The best shape of cluster for the spinless t–V model on the square lattice with diagonal bonds at n = 1/2

Spinless fermions move on an infinite two-dimensional lattice. The bond vectors, in the lattice basis, are of two types:
  α (sides): (1,0), (0,1), with t = 1, V = 1
  β (diagonals): (1,1), (1,−1), with t = −0.5, V = 0.5
Each site has eight bonds.

  H = Σ_bonds [−t T_ij + V q_i q_j],

with T_ij = c†_i c_j + h.c. and q_i = n_i − ½. There are n = 1/2 fermions per site, and e is the ground-state energy per site.

Which of these clusters of nine sites gives the highest lower bound on e? Sites are named by position, so 10 is the site at (1,0).
  (a) 02 03 04 13 20 22 23 24 31
  (b) 01 03 05 10 11 12 13 14 21
  (c) 00 01 02 04 10 11 13 22 23
  (d) 04 12 13 21 22 23 31 32 40
  (e) 02 03 11 12 13 20 22 23 34
  (f) 02 03 04 10 12 13 21 22 23
  (g) 00 01 02 03 10 11 12 21 22
  (h) 01 02 03 10 11 12 13 21 22
  (i) 00 01 02 10 11 12 20 21 22

Bounds are rounded outwards (lower ones down, upper ones up). Gaps come from the printed numbers.

Averaging a ground state over the lattice's symmetries keeps its energy and gives equivalent terms equal means. So if a cluster operator h has the same total coefficient, for each type of term, as one cell of H − μ Σ q_i, then e = ⟨h⟩, which is at least the lowest level λ of h over all sectors of particle number. Each bound has its own best μ, and a cluster's means refer to a mixture of the lowest states of h with the right density. A cell has two α bonds and two β bonds, so with the sites numbered as listed, equal weights are:
cluster | bonds | shape | weight of a bond (α, β) | of a site
(a) | α 12 23 24 47 67 78, β 14 34 46 48 59 69 | four triangles, two dangling sites | 1/3, 1/3 | 1/9
(b) | α 15 27 45 56 59 67 78, β 14 16 26 28 38 49 69 | six triangles, one dangling site | 2/7, 2/7 | 1/9
(c) | α 12 15 23 26 56 79 89, β 16 25 36 37 47 68 78 | six triangles, 4-ring, one dangling site | 2/7, 2/7 | 1/9
(d) | α 23 25 36 45 47 56 58 78, β 13 24 26 35 48 57 68 79 | ten triangles, two dangling sites | 1/4, 1/4 | 1/9
(e) | α 12 14 25 34 45 47 58 78, β 13 15 24 36 37 48 57 89 | ten triangles, two dangling sites | 1/4, 1/4 | 1/9
(f) | α 12 15 23 26 56 58 69 78 89, β 16 25 36 47 57 59 68 | ten triangles, one dangling site | 2/9, 2/7 | 1/9
(g) | α 12 15 23 26 34 37 56 67 68 79 89, β 16 25 27 36 47 58 69 78 | 14 triangles | 2/11, 1/4 | 1/9
(h) | α 12 15 23 26 37 45 56 58 67 69 89, β 14 16 25 27 36 48 59 68 79 | 15 triangles | 2/11, 2/9 | 1/9
(i) | α 12 14 23 25 36 45 47 56 58 69 78 89, β 15 24 26 35 48 57 59 68 | 16 triangles | 1/6, 1/4 | 1/9

Upper bounds come from trial states. Uncorrelated sites, filled at random, have energy 0. A Hartree–Fock state with about equal densities on all sites gives e ≤ −0.9376. Separate strips holding 17/20 of the bonds, in matrix-product states of bond dimension 50, give e ≤ −0.8907. A gap is the distance from a lower bound to −0.9376, relative to the energy 0.9376 gained over the uncorrelated sites.

Each bound is at its best μ. N lists the particle numbers in one optimal mixture, with uncertified probabilities.
cluster | equal weights | optimized weights | gap | N | seconds
(a) | −1.7746 | −1.5242 | 63% | 3 (0.18), 4 (0.42), 5 (0.12), 6 (0.26), 7 (0.02) | 0.4
(b) | −1.5704 | −1.3924 | 49% | 3 (0.028), 4 (0.555), 5 (0.305), 6 (0.112) | 0.5
(c) | −1.6531 | −1.2134 | 29% | 3 (0.309), 4 (0.183), 5 (0.202), 6 (0.302), others (0.004) | 0.9
(d) | −1.4185 | −1.1605 | 24% | 3 (0.083), 4 (0.465), 5 (0.335), 6 (0.103), 7 (0.014) | 0.3
(e) | −1.4630 | −1.1568 | 23% | 3 (0.280), 4 (0.297), 5 (0.063), 6 (0.359), others (0.001) | 0.9
(f) | −1.4646 | −1.1625 | 24% | 4 (0.50), 5 (0.50) | 0.9
(g) | −1.2754 | −1.1238 | 20% | 4 (0.50), 5 (0.50) | 0.5
(h) | −1.2622 | −1.1213 | 20% | 4 (0.50), 5 (0.50) | 0.8
(i) | −1.2112 | −1.1177 | 19% | 4 (0.50), 5 (0.50) | 0.1

Cluster (i) is best either way. Here a cluster with more bonds always gives the better optimized bound. Reweighting helps (c) most, by 0.4397.

The weights of (a), at μ = −1.3, round to
  h = −0.64(T_12 + T_23)/2 − 0.36 T_24 − 0.36 T_47 − 0.32 T_67 − 0.32 T_78 + 0.5(T_14 + T_34)/2 + 0.25 T_46 + 0.25 T_48 + 0.43(q_1 q_2 + q_2 q_3)/2 + 0.56 q_2 q_4 + 0.57 q_4 q_7 + 0.22 q_6 q_7 + 0.22 q_7 q_8 + 0.5(q_1 q_4 + q_3 q_4)/2 + 0.25 q_4 q_6 + 0.25 q_4 q_8 + 0.33 q_2 + 0.64 q_4 + 0.33 q_7.
With 0, 1, 2, … fermions the lowest levels are about 0.10, −0.78, −1.21, −1.525, −1.525, −1.525, −1.524, −1.524, −0.76, 1.40. The proved minimum gives e ≥ −1.5246. A separate certificate, not shown, has less rounded coefficients, and its own minimum over all particle numbers gives −1.5242.

The weights of (h), at μ = −1.57, round to
  h = −0.14 T_12 − 0.17 T_15 − 0.19 T_23 − 0.35 T_26 − 0.16 T_37 − 0.06 T_45 − 0.33 T_56 − 0.14 T_58 − 0.22 T_67 − 0.13 T_69 − 0.11 T_89 + 0.04 T_14 + 0.15 T_16 + 0.21 T_25 + 0.19 T_27 + 0.2 T_36 + 0.1 T_59 + 0.1 T_68 + 0.01 T_79 + 0.15 q_1 q_2 + 0.21 q_1 q_5 + 0.09 q_2 q_3 + 0.31 q_2 q_6 + 0.02 q_3 q_7 + 0.14 q_4 q_5 + 0.44 q_5 q_6 + 0.17 q_5 q_8 + 0.18 q_6 q_7 + 0.24 q_6 q_9 + 0.05 q_8 q_9 + 0.01 q_1 q_4 + 0.19 q_1 q_6 + 0.18 q_2 q_5 + 0.07 q_2 q_7 + 0.13 q_3 q_6 + 0.01 q_4 q_8 + 0.17 q_5 q_9 + 0.18 q_6 q_8 + 0.06 q_7 q_9 + 0.13 q_1 + 0.3 q_2 + 0.14 q_3 − 0.01 q_4 + 0.25 q_5 + 0.45 q_6 + 0.15 q_7 + 0.07 q_8 + 0.09 q_9.
The levels are about −0.04, −0.82, −1.07, −1.105, −1.123, −1.124, −1.107, −0.86, −0.28, 1.53. The proved minimum gives e ≥ −1.1236. A separate certificate with less rounded coefficients gives −1.1213.

For (i), at μ = −1.82, h is the sum over rows of the coefficient times the average of the operators.
operators | equal share | mean at equal shares (uncertified) | optimized coefficient, rounded
T_ij on α bonds, total −2:
  T_12, T_14, T_23, T_36, T_47, T_69, T_78, T_89 | 2/3 | 0.55 | −1.01
  T_25, T_45, T_56, T_58 | 1/3 | 0.30 | −0.99
T_ij on β bonds, total 1:
  T_15, T_35, T_57, T_59 | 1/2 | −0.02 | 0.48
  T_24, T_26, T_48, T_68 | 1/2 | −0.25 | 0.52
q_i q_j on α bonds, total 2:
  q_1 q_2, q_1 q_4, q_2 q_3, q_3 q_6, q_4 q_7, q_6 q_9, q_7 q_8, q_8 q_9 | 2/3 | −0.10 | 0.67
  q_2 q_5, q_4 q_5, q_5 q_6, q_5 q_8 | 1/3 | −0.04 | 1.33
q_i q_j on β bonds, total 1:
  q_1 q_5, q_3 q_5, q_5 q_7, q_5 q_9 | 1/2 | 0.01 | 0.73
  q_2 q_4, q_2 q_6, q_4 q_8, q_6 q_8 | 1/2 | 0.01 | 0.27
q_i, total 1.82:
  q_1, q_3, q_7, q_9 | 4/9 | −0.14 | 0.39
  q_2, q_4, q_6, q_8 | 4/9 | 0.15 | 0.92
  q_5 | 1/9 | −0.05 | 0.51
The levels are about −0.16, −0.95, −1.03, −1.086, −1.118, −1.118, −1.01, −0.62, −0.20, 1.66. The proved minimum gives e ≥ −1.1181. A separate certificate with less rounded coefficients gives −1.1177. Equal weights let ⟨q_2⟩ exceed ⟨q_1⟩ by 0.29, and the optimum brings both to about 0.00.

The gap 0.1801 of (i) splits among the terms of H by the difference of their uncertified means:
term | coefficient per site | mean in the bound | in the best trial state | part of the gap
T_ij on α bonds | −2 | 0.4412 | 0.3913 | 0.100
T_ij on β bonds | 1 | −0.1086 | −0.0771 | 0.032
q_i q_j on α bonds | 2 | −0.0658 | −0.0383 | 0.055
q_i q_j on β bonds | 1 | 0.0052 | −0.0015 | −0.007

Two shapes can share H, each adding its own λ. Pairing (i) with (h) gives −1.1176, and pairing it with (a), (b), (c), (d), (e), (f) or (g) gains nothing at this precision.

Result: −1.1176 ≤ e ≤ −0.9376, a gap of 19%. The lower bound comes from pairing (i) with (h), by a separate certificate that is not shown.

With V tripled, the optimized bounds become (a) −1.9259, (b) −1.7536, (c) −1.6510, (d) −1.5166, (e) −1.4939, (f) −1.5156, (g) −1.4361, (h) −1.4253 and (i) −1.4011, so the lead is unchanged.